Three proposed lower bounds for masses 9, 1 and 1 and charges −1, −1/2 and 5

In the 3D continuum (ħ = 1), three particles with masses 9, 1 and 1 and charges −1, −1/2 and 5 have
H = p₁²/18 + p₂²/2 + p₃²/2 + 1/(2r₁₂) − 5/r₁₃ − 5/(2r₂₃).
E is the bottom of the spectrum at zero total momentum, with no exchange symmetry imposed.
Test these claims.
(a) With reduced masses the bare state is exp(−9r₁₃/2 − 5r₂₃/4), where ⟨r₁₂⟩ ≤ 1.258. Bazley's projection gives E ≥ −205/16 + min((1/2)/1.258, 75/64).
(b) p₃² = (p₁ + p₂)² ≤ 2p₁² + 2p₂² decouples the particles, with masses 9/19 and 1/3. Dropping the repulsion, E ≥ −(9/19)·5²/2 − (1/3)·(5/2)²/2.
(c) With reduced masses 0.9 and 1/2, the cross term p₁·p₂ vanishes for s orbitals and the repulsion is positive, so E ≥ −45/4 − 25/16.

Final and intermediate bounds are rounded outwards (lower ones down, upper ones up), with their coefficients rounded in the safe direction and the masses around a fixed centre up. The gap comes from the printed bounds.

1. A trial state. Any state's mean energy bounds E from above. Put r₁₂ = x + y, r₁₃ = x + z, r₂₃ = y + z, with volume r₁₂r₁₃r₂₃ dx dy dz. For the weight exp(−αx − βy − γz), let Π = αβγ. In units of 1/Π³, the overlap (the integral of 1) is 2(α + β + γ)(αβ + αγ + βγ) − 4Π, and the integral of 1/r₁₂ is 2α²β² + (α + β + γ)Π. By parts, ψ = e^(−F) has ⟨p²⟩ = ⟨∇²F⟩/2. Take ψ = exp(−r₁₂ − 9r₁₃/2 − r₂₃/2).
ψ² has (α, β, γ) = (11, 3, 10), Π = 330 and overlap 2·24·173 − 4·330 = 6984. 1/r₁₂ gives 2·33² + 7920 = 10098, 1/r₁₃ gives 2·110² + 7920 = 32120 and 1/r₂₃ gives 2·30² + 7920 = 9720.
Then p₁² gives 10098 + (9/2)·32120 = 154638, p₂² gives 10098 + (1/2)·9720 = 14958 and p₃² gives (9/2)·32120 + (1/2)·9720 = 149400. The kinetic energy is (1/18)·154638 + (1/2)·14958 + (1/2)·149400 = 90770 and the net attraction is −(1/2)·10098 + 5·32120 + (5/2)·9720 = 179851.
Multiplying the exponents by λ gives ⟨H⟩ ≤ 12.99685λ² − 25.75186λ. At λ ≈ 0.9907, E ≤ −25.75186²/(4·12.99685) ≤ −12.7561.

2. A bound that holds. Since p₃² = (p₁ + p₂)² = 3p₁²/8 − 0.6p₂² + 1.6((5/8)p₁ + p₂)², the kinetic energy is at least that of masses 2.06 and 5/2 around a fixed centre. Without 1/(2r₁₂) the ground state is exp(−10.3r₁₃ − 25r₂₃/4), at −103/4 − 125/16 = −537/16, and the next level is 375/64 higher. The bare ground state has ⟨r₁₂⟩ = 3/20.6 + 3/(25/2) − (3·10.3² + 7·10.3·(25/4) + 3·(25/4)²)/(2·16.55³) ≤ 0.2879, so by Cauchy–Schwarz 1/(2r₁₂) is at least (1/2)/0.2879 times its projector. That lifts this one state and leaves the next level where it is.
E ≥ −537/16 + min((1/2)/0.2879, 375/64) ≥ −31.8258.

3. The claims.
(a) comes to −12.4151 (rounded down), and is false: the trial state lies at least 0.341 below it. That state isn't an eigenfunction without repulsion. The term p₁·p₂ takes both signs, and a correlated state can make it negative.
(b) comes to −6.9628 (rounded down), and is false: the trial state lies at least 5.7933 below it. That raises the kinetic energy, where a lower bound has to lower it.
(c) comes to −12.8125, which the bounds here don't decide, though a numerical estimate of E, −12.8157 (uncertified), is below it. The argument fails. The term p₁·p₂ takes both signs, and a correlated state can make it negative.

Result: −31.8258 ≤ E ≤ −12.7561. The gap is 149% of the trial state's total binding, 12.7561.